TE gap above band 1 of a hexagonal photonic crystal of round holes, with plane group p31m

Light in the plane of an infinite crystal obeys −∇·(∇H/ε) = (2πν)² H, for the field perpendicular to the plane, where ν is 1 over the vacuum wavelength. The cell is spanned by two unit vectors 120° apart. With centres in fractional coordinates, ε = 1 in discs of radius 0.18 centred at (0, 3/4), (1/4, 1/4) and (3/4, 0); and ε = 12 elsewhere. Bound max ν₁(k) and min ν₂(k) over the Brillouin zone.

Bounds, including that on |k|, are rounded outwards (lower ones down, upper ones up). So are the percentages that bound gap/midgap, which come from the printed bounds on ν.

Wave vectors are listed in the reciprocal basis, so exp(2πi G·r) is periodic for integers G = (h, j), and |G|² = (4/3)[h² + hj + j²]. The discs fill f = 3×π×0.18²/(√3/2) ≈ 0.3526 of the cell. So 1/ε has mean 0.4066 and Fourier coefficients (11/12) × f F S, where F = 2J₁(x)/x at x = 2π|G| × radius, and S is the mean of exp(−2πi G·r) over the centres. These are the first few, with each entry calculated from unrounded values:

G | G² | x | F | S | coefficient
(1, 0) | 4/3 | 1.31 | 0.801 | 0.333 | 0.0863
(1, 1) | 4 | 2.26 | 0.483 | −0.333 + 0.667i | −0.0521 + 0.1041i
(2, 0) | 16/3 | 2.61 | 0.358 | −0.333 | −0.0386
(2, 1) | 28/3 | 3.46 | 0.090 | −0.333 + 0.667i | −0.0097 + 0.0195i
(3, 0) | 12 | 3.92 | −0.017 | 0.333 | −0.0019
(2, 2) | 16 | 4.52 | −0.105 | −0.333 | 0.0113
(3, 1) | 52/3 | 4.71 | −0.119 | 0.333 | −0.0129

Write [g] for a function's matrix in the kept plane waves. Ritz's method, with [1/ε], gives upper bounds. By Cauchy–Schwarz, multiplication by a positive g is at least the operator that is [1/g]⁻¹ on those waves and 0 on the rest. Apply that to g = 1/ε − 1/c, with a constant c > 12. The omitted waves then decouple and see ε = c. So replacing [1/ε] by 1/c + [1/g]⁻¹ gives lower bounds, so long as each omitted wave has |k + G|² ≥ cν².

For example, at k = (1/2, 0) keep the two waves with |k + G|² = 1/3, the next having 1. The better standing wave puts 0.3526 − 0.0942 of its squared gradient in the discs, so its Ritz value is ν² ≈ (1/3)×(0.2584/1 + 0.7416/12), and ν₁ ≤ 0.327. For ν = 0.182, c ≈ 30.19, and the replacement's smaller eigenvalue is 1/c + 1/(0.2584×1.0343 + 0.7416×19.916) ≈ 0.09963, at least ν²/|k|² ≈ 0.09937. So ν₁ ≥ 0.182 there.

Symmetry and time reversal leave 1/12 of the zone, a triangle with corners Γ = (0, 0), M = (1/2, 0) and K = (1/3, 1/3). There |k| ≤ 0.667, so c = (least omitted |G| − 0.667)²/0.43², rounded down, serves up to ν = 0.43. The usual inverse rule, [ε]⁻¹, is the limit c → ∞, which has no such guarantee. Where a coarse search puts the edges:

waves | next G² | c | ν₁ at K | ν₂ at M | ν₂ by the inverse rule | time
19 | 28/3 | 30.8 | [0.219, 0.267] | [0.225, 0.365] | 0.241 | 5 ms
61 | 76/3 | 103 | [0.225, 0.241] | [0.249, 0.316] | 0.252 | 11 ms
199 | 76 | 350 | [0.2266, 0.2338] | [0.253, 0.287] | 0.253 | 0.1 s
595 | 676/3 | 1112 | [0.2268, 0.2308] | [0.254, 0.268] | 0.254 | 2.0 s

With 595 waves, the symmetry points and corners have:

k | vacuum ν² | ν₁ | ν₂
Γ | 0, 4/3 (×6) | [0.000, 0.001] | [0.398, 0.414]
M | 1/3 (×2) | [0.201, 0.206] | [0.254, 0.268]
K | 4/9 (×3) | [0.226, 0.231] | [0.278, 0.293]

The quadratic form is convex in k. So on a triangle, the top Ritz value in the centre's lowest state is greatest at a corner, and bounds ν₁ from above. Five triangles give ν₁ ≤ 0.273:

corners | its ν there
Γ, (1/4, 0), (1/6, 1/6) | 0.100, 0.130, 0.154
(1/6, 1/6), (1/3, 1/12), (1/4, 1/4) | 0.145, 0.183, 0.204
(1/4, 0), M, (1/6, 1/6) | 0.132, 0.250, 0.156
(1/4, 1/4), (1/3, 1/12), K | 0.200, 0.198, 0.264
(1/3, 1/12), M, K | 0.197, 0.228, 0.273

For ν₂, take the lower-bound form, replace it by its tangent in k at the centre, and add a large penalty, of rank one, on its own lowest state there. The least eigenvalue is then at most ν₂², and concave in k, so it's least at a corner. Five triangles give ν₂ ≥ 0.223:

corners | its ν there
Γ, (1/4, 0), (1/6, 1/6) | 0.370, 0.327, 0.321
(1/6, 1/6), (1/3, 1/12), K | 0.321, 0.281, 0.224
(1/4, 0), (1/3, 1/12), (1/6, 1/6) | 0.329, 0.282, 0.330
(1/4, 0), M, (1/3, 1/12) | 0.321, 0.223, 0.287
(1/3, 1/12), M, K | 0.275, 0.236, 0.235

Now bisect the worst cell repeatedly, each half keeping its parent's bound if that is better.

triangles | max ν₁ ≤ | min ν₂ ≥ | gap/midgap ≥ | time
1 + 1 | 0.304 | 0.166 | not proved | 1.1 s
5 + 5 | 0.273 | 0.223 | not proved | 8.1 s
20 + 20 | 0.232 | 0.252 | 8.2% | 34 s
80 + 80 | 0.231 | 0.254 | 9.4% | 130 s

So 0.231 < ν < 0.254 has no TE mode. Conversely ν₁ ≥ 0.2268 at K and ν₂ ≤ 0.268 at M, which encloses both edges and limits the ratio to 16.7%. Before rounding, the cutoff's uncertainty in those two levels makes up nearly all of the enclosures' combined width. Those two Ritz states hold 94% and 75% of their electric energy where ε = 12.

TM modes fill this gap: band 2 runs from below 0.21 at M to above 0.346 at Γ.

With 301 waves and other sizes:

radius | max ν₁ | min ν₂
0.15 | [0.215, 0.220] | [0.219, 0.232]
0.17 | [0.222, 0.228] | [0.240, 0.256]
0.19 | [0.231, 0.238] | [0.270, 0.306]
0.21 | [0.242, 0.251] | [0.321, 0.368]

Raising ε anywhere lowers every frequency, so 0.238 < ν < 0.24 stays free of TE modes even if each radius errs independently by up to 0.01.